An exotic atom with one p̄, one K⁻, one π⁻ and one μ⁻ around a charge 8

One p̄, one K⁻, one π⁻ and one μ⁻, with masses rounded to 9, 14/3, 4/3 and 1, move in the continuum around a fixed point charge, with Coulomb forces alone: H = Σ (pᵢ²/(2mᵢ) − 8/rᵢ) + Σ 1/rᵢⱼ. Bound the lowest energy E.

Final and intermediate bounds are rounded outwards (lower ones down, upper ones up). Gaps come from the printed bounds.

1. No repulsion. The 1s orbitals have exponents 72, 112/3, 32/3 and 8 and energies −288, −448/3, −128/3 and −32, so E ≥ −288 − 448/3 − 128/3 − 32 = −512.

2. Pair projections. By Cauchy–Schwarz, 1/rᵢⱼ is at least 1/⟨rᵢⱼ⟩ times the projector on both being in 1s. For 1s exponents a and b, ⟨r⟩ = 3/(2a) + 3/(2b) − (3a² + 7ab + 3b²)/(2(a + b)³). With lengths in units of 1/8:
p̄K⁻: ⟨r⟩ = 3/18 + 3/(28/3) − (3·9² + 7·9·(14/3) + 3·(14/3)²)/(2·(41/3)³) ≤ 0.3702, and 8/0.3702 ≥ 21.609
p̄π⁻: ⟨r⟩ = 3/18 + 3/(8/3) − (3·9² + 7·9·(4/3) + 3·(4/3)²)/(2·(31/3)³) ≤ 1.142, and 8/1.142 ≥ 7.005
p̄μ⁻: ⟨r⟩ = 3/18 + 3/2 − (3·9² + 7·9 + 3·1²)/(2·10³) ≤ 1.513, and 8/1.513 ≥ 5.287
K⁻π⁻: ⟨r⟩ = 3/(28/3) + 3/(8/3) − (3·(14/3)² + 7·(14/3)·(4/3) + 3·(4/3)²)/(2·6³) ≤ 1.183, and 8/1.183 ≥ 6.762
K⁻μ⁻: ⟨r⟩ = 3/(28/3) + 3/2 − (3·(14/3)² + 7·(14/3) + 3·1²)/(2·(17/3)³) ≤ 1.544, and 8/1.544 ≥ 5.181
π⁻μ⁻: ⟨r⟩ = 3/(8/3) + 3/2 − (3·(4/3)² + 7·(4/3) + 3·1²)/(2·(7/3)³) ≤ 1.930, and 8/1.930 ≥ 4.145
Leaving 1s costs at least 216 for p̄, 112 for K⁻, 32 for π⁻ and 24 for μ⁻. The projectors commute, so it's enough to list the extra energy by how many of each species stay in 1s:
(1, 1, 1, 1): 21.609 + 7.005 + 5.287 + 6.762 + 5.181 + 4.145 = 49.989
(1, 1, 1, 0): 24 + 21.609 + 7.005 + 6.762 = 59.376
(1, 1, 0, 1): 32 + 21.609 + 5.287 + 5.181 = 64.077
(1, 0, 1, 1): 112 + 7.005 + 5.287 + 4.145 = 128.437
(0, 1, 1, 1): 216 + 6.762 + 5.181 + 4.145 = 232.088
In all other cases the excitations alone cost more than the first row. The least is at (1, 1, 1, 1), so E ≥ −512 + 49.989 ≥ −462.02.

3. A trial state. The orbital e^(−ar) has ⟨p²⟩ = a² and ⟨1/r⟩ = a, and repels e^(−br) by ab(a² + 3ab + b²)/(a + b)³. Use e^(−71r) for p̄, e^(−34r) for K⁻, e^(−8r) for π⁻ and e^(−6r) for μ⁻.
p̄: 71²/18 − 8·71 ≤ −287.94
K⁻: 34²/(28/3) − 8·34 ≤ −148.14
π⁻: 8²/(8/3) − 8·8 = −40
μ⁻: 6²/2 − 8·6 = −30
p̄K⁻: ⟨1/r⟩ = 71·34·(71² + 3·71·34 + 34²)/105³ ≤ 28.025
p̄π⁻: ⟨1/r⟩ = 71·8·(71² + 3·71·8 + 8²)/79³ ≤ 7.845
p̄μ⁻: ⟨1/r⟩ = 71·6·(71² + 3·71·6 + 6²)/77³ ≤ 5.930
K⁻π⁻: ⟨1/r⟩ = 34·8·(34² + 3·34·8 + 8²)/42³ ≤ 7.475
K⁻μ⁻: ⟨1/r⟩ = 34·6·(34² + 3·34·6 + 6²)/40³ ≤ 5.751
π⁻μ⁻: ⟨1/r⟩ = 8·6·(8² + 3·8·6 + 6²)/14³ ≤ 4.269
E ≤ −287.94 − 148.14 − 40 − 30 + 28.025 + 7.845 + 5.930 + 7.475 + 5.751 + 4.269 ≤ −446.78.

Result: −462.02 ≤ E ≤ −446.78. The gap is 23.4% of the trial energy's rise above step 1, 65.22. The trial orbitals correspond to charges of about 7.89 for p̄, 7.29 for K⁻, 6.00 for π⁻ and 6.00 for μ⁻.

Second case. One p̄, one K⁻, one π⁻ and one μ⁻, with masses rounded to 9, 14/3, 4/3 and 1, move in the continuum around a fixed point charge, with Coulomb forces alone: H = Σ (pᵢ²/(2mᵢ) − 12/rᵢ) + Σ 1/rᵢⱼ.

1. No repulsion. The 1s orbitals have exponents 108, 56, 16 and 12 and energies −648, −336, −96 and −72, so E ≥ −648 − 336 − 96 − 72 = −1152.

2. Pair projections. With lengths in units of 1/12:
p̄K⁻: ⟨r⟩ = 3/18 + 3/(28/3) − (3·9² + 7·9·(14/3) + 3·(14/3)²)/(2·(41/3)³) ≤ 0.3702, and 12/0.3702 ≥ 32.41
p̄π⁻: ⟨r⟩ = 3/18 + 3/(8/3) − (3·9² + 7·9·(4/3) + 3·(4/3)²)/(2·(31/3)³) ≤ 1.142, and 12/1.142 ≥ 10.50
p̄μ⁻: ⟨r⟩ = 3/18 + 3/2 − (3·9² + 7·9 + 3·1²)/(2·10³) ≤ 1.513, and 12/1.513 ≥ 7.93
K⁻π⁻: ⟨r⟩ = 3/(28/3) + 3/(8/3) − (3·(14/3)² + 7·(14/3)·(4/3) + 3·(4/3)²)/(2·6³) ≤ 1.183, and 12/1.183 ≥ 10.14
K⁻μ⁻: ⟨r⟩ = 3/(28/3) + 3/2 − (3·(14/3)² + 7·(14/3) + 3·1²)/(2·(17/3)³) ≤ 1.544, and 12/1.544 ≥ 7.77
π⁻μ⁻: ⟨r⟩ = 3/(8/3) + 3/2 − (3·(4/3)² + 7·(4/3) + 3·1²)/(2·(7/3)³) ≤ 1.930, and 12/1.930 ≥ 6.21
Leaving 1s costs at least 486 for p̄, 252 for K⁻, 72 for π⁻ and 54 for μ⁻.
(1, 1, 1, 1): 32.41 + 10.50 + 7.93 + 10.14 + 7.77 + 6.21 = 74.96
(1, 1, 1, 0): 54 + 32.41 + 10.50 + 10.14 = 107.05
(1, 1, 0, 1): 72 + 32.41 + 7.93 + 7.77 = 120.11
(1, 0, 1, 1): 252 + 10.50 + 7.93 + 6.21 = 276.64
(0, 1, 1, 1): 486 + 10.14 + 7.77 + 6.21 = 510.12
In all other cases the excitations alone cost more than the first row. The least is at (1, 1, 1, 1), so E ≥ −1152 + 74.96 ≥ −1077.1.

3. A trial state. Use e^(−107r) for p̄, e^(−53r) for K⁻, e^(−13r) for π⁻ and e^(−10r) for μ⁻.
p̄: 107²/18 − 12·107 ≤ −647.9
K⁻: 53²/(28/3) − 12·53 ≤ −335.0
π⁻: 13²/(8/3) − 12·13 ≤ −92.6
μ⁻: 10²/2 − 12·10 = −70
p̄K⁻: ⟨1/r⟩ = 107·53·(107² + 3·107·53 + 53²)/160³ ≤ 43.30
p̄π⁻: ⟨1/r⟩ = 107·13·(107² + 3·107·13 + 13²)/120³ ≤ 12.72
p̄μ⁻: ⟨1/r⟩ = 107·10·(107² + 3·107·10 + 10²)/117³ ≤ 9.87
K⁻π⁻: ⟨1/r⟩ = 53·13·(53² + 3·53·13 + 13²)/66³ ≤ 12.10
K⁻μ⁻: ⟨1/r⟩ = 53·10·(53² + 3·53·10 + 10²)/63³ ≤ 9.54
π⁻μ⁻: ⟨1/r⟩ = 13·10·(13² + 3·13·10 + 10²)/23³ ≤ 7.05
E ≤ −647.9 − 335.0 − 92.6 − 70 + 43.30 + 12.72 + 9.87 + 12.10 + 9.54 + 7.05 ≤ −1050.9.

Result: −1077.1 ≤ E ≤ −1050.9. The gap is 25.9% of the trial energy's rise above step 1, 101.1. The trial orbitals correspond to charges of about 11.9 for p̄, 11.4 for K⁻, 9.75 for π⁻ and 10.0 for μ⁻.

Third case. One p̄, one K⁻, one π⁻ and one μ⁻, with masses rounded to 9, 14/3, 4/3 and 1, move in the continuum around a fixed point charge, with Coulomb forces alone: H = Σ (pᵢ²/(2mᵢ) − 20/rᵢ) + Σ 1/rᵢⱼ.

1. No repulsion. The 1s orbitals have exponents 180, 280/3, 80/3 and 20 and energies −1800, −2800/3, −800/3 and −200, so E ≥ −1800 − 2800/3 − 800/3 − 200 = −3200.

2. Pair projections. With lengths in units of 1/20:
p̄K⁻: ⟨r⟩ = 3/18 + 3/(28/3) − (3·9² + 7·9·(14/3) + 3·(14/3)²)/(2·(41/3)³) ≤ 0.3702, and 20/0.3702 ≥ 54.02
p̄π⁻: ⟨r⟩ = 3/18 + 3/(8/3) − (3·9² + 7·9·(4/3) + 3·(4/3)²)/(2·(31/3)³) ≤ 1.142, and 20/1.142 ≥ 17.51
p̄μ⁻: ⟨r⟩ = 3/18 + 3/2 − (3·9² + 7·9 + 3·1²)/(2·10³) ≤ 1.513, and 20/1.513 ≥ 13.21
K⁻π⁻: ⟨r⟩ = 3/(28/3) + 3/(8/3) − (3·(14/3)² + 7·(14/3)·(4/3) + 3·(4/3)²)/(2·6³) ≤ 1.183, and 20/1.183 ≥ 16.90
K⁻μ⁻: ⟨r⟩ = 3/(28/3) + 3/2 − (3·(14/3)² + 7·(14/3) + 3·1²)/(2·(17/3)³) ≤ 1.544, and 20/1.544 ≥ 12.95
π⁻μ⁻: ⟨r⟩ = 3/(8/3) + 3/2 − (3·(4/3)² + 7·(4/3) + 3·1²)/(2·(7/3)³) ≤ 1.930, and 20/1.930 ≥ 10.36
Leaving 1s costs at least 1350 for p̄, 700 for K⁻, 200 for π⁻ and 150 for μ⁻.
(1, 1, 1, 1): 54.02 + 17.51 + 13.21 + 16.90 + 12.95 + 10.36 = 124.95
(1, 1, 1, 0): 150 + 54.02 + 17.51 + 16.90 = 238.43
(1, 1, 0, 1): 200 + 54.02 + 13.21 + 12.95 = 280.18
(1, 0, 1, 1): 700 + 17.51 + 13.21 + 10.36 = 741.08
(0, 1, 1, 1): 1350 + 16.90 + 12.95 + 10.36 = 1390.21
In all other cases the excitations alone cost more than the first row. The least is at (1, 1, 1, 1), so E ≥ −3200 + 124.95 ≥ −3075.1.

3. A trial state. Use e^(−180r) for p̄, e^(−90r) for K⁻, e^(−24r) for π⁻ and e^(−18r) for μ⁻.
p̄: 180²/18 − 20·180 = −1800
K⁻: 90²/(28/3) − 20·90 ≤ −932.1
π⁻: 24²/(8/3) − 20·24 = −264
μ⁻: 18²/2 − 20·18 = −198
p̄K⁻: ⟨1/r⟩ = 180·90·(180² + 3·180·90 + 90²)/270³ ≤ 73.34
p̄π⁻: ⟨1/r⟩ = 180·24·(180² + 3·180·24 + 24²)/204³ ≤ 23.38
p̄μ⁻: ⟨1/r⟩ = 180·18·(180² + 3·180·18 + 18²)/198³ ≤ 17.72
K⁻π⁻: ⟨1/r⟩ = 90·24·(90² + 3·90·24 + 24²)/114³ ≤ 22.10
K⁻μ⁻: ⟨1/r⟩ = 90·18·(90² + 3·90·18 + 18²)/108³ ≤ 17.09
π⁻μ⁻: ⟨1/r⟩ = 24·18·(24² + 3·24·18 + 18²)/42³ ≤ 12.81
E ≤ −1800 − 932.1 − 264 − 198 + 73.34 + 23.38 + 17.72 + 22.10 + 17.09 + 12.81 ≤ −3027.6.

Result: −3075.1 ≤ E ≤ −3027.6. The gap is 27.6% of the trial energy's rise above step 1, 172.4. The trial orbitals correspond to charges of about 20.0 for p̄, 19.3 for K⁻, 18.0 for π⁻ and 18.0 for μ⁻. Each particle outside 1s adds at least 113 in step 2, where (1, 1, 1, 0) is the cheapest of all cases, so their mean number in the ground state is at most 47.5/113 ≤ 0.43.